Forces and potentials from energy bounds for ¹Σg⁺, ³Σu⁺ and ¹Σu⁺ in Li₂H₂⁶⁺ (line with spacings R, 3R/2 and R, R = 1.25 bohr)

Two electrons move in the continuum around fixed nuclei: H(1), Li(1), Li(2) and H(2) lie on a line in that order, with spacings R, 3R/2 and R, where R = 1.25. In atomic units Ĥ = h₁ + h₂ + 1/r₁₂, with h = −∇²/2 − 1/r_H(1) − 3/r_Li(1) − 3/r_Li(2) − 1/r_H(2). Energies omit the nuclear repulsion, 2·3/1.25 + 9/1.875 + 2·3/3.125 + 1/4.375 ≈ 11.749. The point group is D∞h, of whose rotations about the z axis only multiples of 45° are used to sort the states. In each of the sectors ¹Σg⁺ (totally symmetric), ³Σu⁺ (transforming like z) and ¹Σu⁺, the levels are E₀ ≤ E₁ ≤ …, with each multiplet counted once. What does an enclosure of E₀ prove about the exact state?

Bounds are rounded outwards (lower ones and ρ down, upper ones up), and the factor 2λ + 2c − s is rounded up. Relative widths come from the printed numbers.

Certified lower bounds on the levels of h include −7.334 (1σg), −7.111 (1σu), −3.950 (2σg) and −3.488 (2σu). Their sums bound the levels of Ĥ, as the repulsion is positive. Bazley's projection, 1/r₁₂ ≥ (Q r₁₂ Q)⁻¹ with Q spanned by the pairs of 30 orbitals, restores part of it:

sector | some low configurations without repulsion | Bazley's E₀ ≥ | Bazley's E₁ ≥
¹Σg⁺ | (1σg)² −14.668, (1σu)² −14.222, 1σg 2σg −11.284 | −13.958 | −12.849
³Σu⁺ | 1σg 1σu −14.445, 1σu 2σg −11.061, 1σg 2σu −10.822 | −13.912 | −10.493
¹Σu⁺ | 1σg 1σu −14.445, 1σu 2σg −11.061, 1σg 2σu −10.822 | −12.907 | −10.487

A normalized ψ of K correlated Gaussians has λ = ⟨Ĥ⟩ and r = (Ĥ − λ)ψ. Even with half its kinetic energy, h is certified to stay above −14. So with T the electrons' kinetic energy and any s > 0, Ĥ + c ≥ (T + s)/2 for c = 28 + s/2. Given ρ ≤ E₁ and μ ≥ ⟨r|(Ĥ + c)⁻¹|r⟩, the weighted Temple inequality bounds λ − E₀ by ε = μ(ρ + c)/(ρ − λ). Where Bazley's bound on E₀ is closer, ε is the distance to that. The part χ of ψ orthogonal to the exact state lies above ρ and has ⟨χ|Ĥ − E₀|χ⟩ ≤ ε, so ‖χ‖² ≤ b = ε/(ρ − λ) and ⟨χ|T|χ⟩ ≤ τ = 2ε + (2λ + 2c − s)b. By hydrogen's inequality ⟨χ|1/r|χ⟩ ≤ ‖χ‖‖∇χ‖, its 1/r₁₂ is at most √(bτ), and its Σ1/r over both electrons twice that. For an operator A ≥ 0, √⟨A⟩ obeys the triangle inequality, so the exact mean lies between the two values (√⟨ψ|A|ψ⟩ ± √⟨χ|A|χ⟩)², once the larger is divided by 1 − b. Each step is rounded outwards, with μ covering the rounding of λ, and each ± has one more unit in its last digit for the rounding of the root before it.

¹Σg⁺ has ρ = −12.849, s = 5 and c = 30.5. Some smaller bases give:

K | λ | μ | ε | b | τ | √(T in ψ) ± √τ | exact T
32 | −13.9445 | 0.000963 | 0.0135 | 0.0124 | 0.376 | 2.959 ± 0.615 | [5.4, 13.0]
64 | −13.94486 | 9.52×10⁻⁵ | 0.00154 | 0.00141 | 0.0428 | 2.959 ± 0.208 | [7.5, 10.1]
128 | −13.944902 | 6.69×10⁻⁶ | 0.000108 | 9.86×10⁻⁵ | 0.00299 | 2.9590 ± 0.0548 | [8.43, 9.09]

At K = 256 (79 s), λ = −13.9449043 and μ = 1.04×10⁻⁶. Rounding up, ε = 0.0000168, b = 0.0000168/1.0959043 = 1.54×10⁻⁵, τ = 2·0.0000168 + 28.12·1.54×10⁻⁵ = 0.000467 and √(bτ) = 8.49×10⁻⁵.

A | mean in ψ | its root ± √(bound in χ) | exact mean | relative width
T | 8.75565 | 2.9590 ± 0.0218 | [8.62, 8.89] | 3.1%
1/r₁₂ | 0.571246 | 0.75581 ± 0.00923 | [0.557, 0.586] | 5.1%
Σ1/r_H(1) | 1.12068 | 1.0586 ± 0.0132 | [1.092, 1.149] | 5.1%
Σ1/r_Li(1) | 3.50507 | 1.8722 ± 0.0132 | [3.455, 3.555] | 2.9%

³Σu⁺ has ρ = −10.493, s = 5 and c = 30.5. Some smaller bases give:

K | λ | μ | ε | b | τ | √(T in ψ) ± √τ | exact T
16 | −13.9029 | 0.00284 | 0.0091 | 0.00267 | 0.0935 | 3.011 ± 0.307 | [7.3, 11.1]
32 | −13.90411 | 0.000383 | 0.00225 | 0.000660 | 0.0232 | 3.011 ± 0.154 | [8.1, 10.1]
64 | −13.904244 | 3.28×10⁻⁵ | 0.000193 | 5.66×10⁻⁵ | 0.00199 | 3.0108 ± 0.0448 | [8.79, 9.34]

At K = 128 (22 s), λ = −13.9042545 and μ = 3.16×10⁻⁶. Rounding up, ε = 0.0000186, b = 0.0000186/3.4112545 = 5.46×10⁻⁶, τ = 2·0.0000186 + 28.20·5.46×10⁻⁶ = 0.000192 and √(bτ) = 3.24×10⁻⁵.

A | mean in ψ | its root ± √(bound in χ) | exact mean | relative width
T | 9.06512 | 3.0108 ± 0.0140 | [8.98, 9.15] | 1.9%
1/r₁₂ | 0.533227 | 0.73022 ± 0.00571 | [0.524, 0.542] | 3.4%
Σ1/r_H(1) | 1.127534 | 1.06185 ± 0.00806 | [1.110, 1.145] | 3.1%
Σ1/r_Li(1) | 3.541255 | 1.88182 ± 0.00806 | [3.510, 3.572] | 1.8%

¹Σu⁺ has ρ = −10.487, s = 5 and c = 30.5. Some smaller bases give:

K | λ | μ | ε | b | τ | √(T in ψ) ± √τ | exact T
32 | −12.7163 | 0.00140 | 0.0126 | 0.00566 | 0.199 | 2.727 ± 0.448 | [5.1, 10.2]
64 | −12.71684 | 0.000133 | 0.00120 | 0.000539 | 0.0189 | 2.727 ± 0.139 | [6.6, 8.3]
128 | −12.7168978 | 1.10×10⁻⁵ | 0.0000988 | 4.44×10⁻⁵ | 0.00156 | 2.7269 ± 0.0396 | [7.22, 7.66]

At K = 256 (82 s), λ = −12.7169016 and μ = 1.21×10⁻⁶. Rounding up, ε = 0.0000109, b = 0.0000109/2.2299016 = 4.89×10⁻⁶, τ = 2·0.0000109 + 30.57·4.89×10⁻⁶ = 0.000172 and √(bτ) = 2.91×10⁻⁵.

A | mean in ψ | its root ± √(bound in χ) | exact mean | relative width
T | 7.43587 | 2.7269 ± 0.0133 | [7.36, 7.51] | 2.0%
1/r₁₂ | 1.577602 | 1.25603 ± 0.00541 | [1.564, 1.592] | 1.8%
Σ1/r_H(1) | 1.121544 | 1.05903 ± 0.00764 | [1.105, 1.138] | 2.9%
Σ1/r_Li(1) | 3.247881 | 1.80219 ± 0.00764 | [3.220, 3.276] | 1.7%

The total energy E is E₀ ∈ [λ − ε, λ] plus the centres' own [11.7485, 11.7486]. The virial theorem gives the force on a uniform stretch, −R dE/dR = E + ⟨T⟩:

state | E | E + ⟨T⟩ | dE/dR | the frame tends to
¹Σg⁺ | [−2.1965, −2.1963] | [6.4235, 6.6937] | [−5.36, −5.13] | expand
³Σu⁺ | [−2.1558, −2.1556] | [6.8242, 6.9944] | [−5.60, −5.45] | expand
¹Σu⁺ | [−0.9685, −0.9683] | [6.3915, 6.5417] | [−5.24, −5.11] | expand

The exact means are ordered (with overlapping ones in braces) as follows.
T: ¹Σu⁺ < ¹Σg⁺ < ³Σu⁺
1/r₁₂: ³Σu⁺ < ¹Σg⁺ < ¹Σu⁺
Σ1/r_H(1): {¹Σg⁺, ¹Σu⁺, ³Σu⁺}
Σ1/r_Li(1): ¹Σu⁺ < {¹Σg⁺, ³Σu⁺}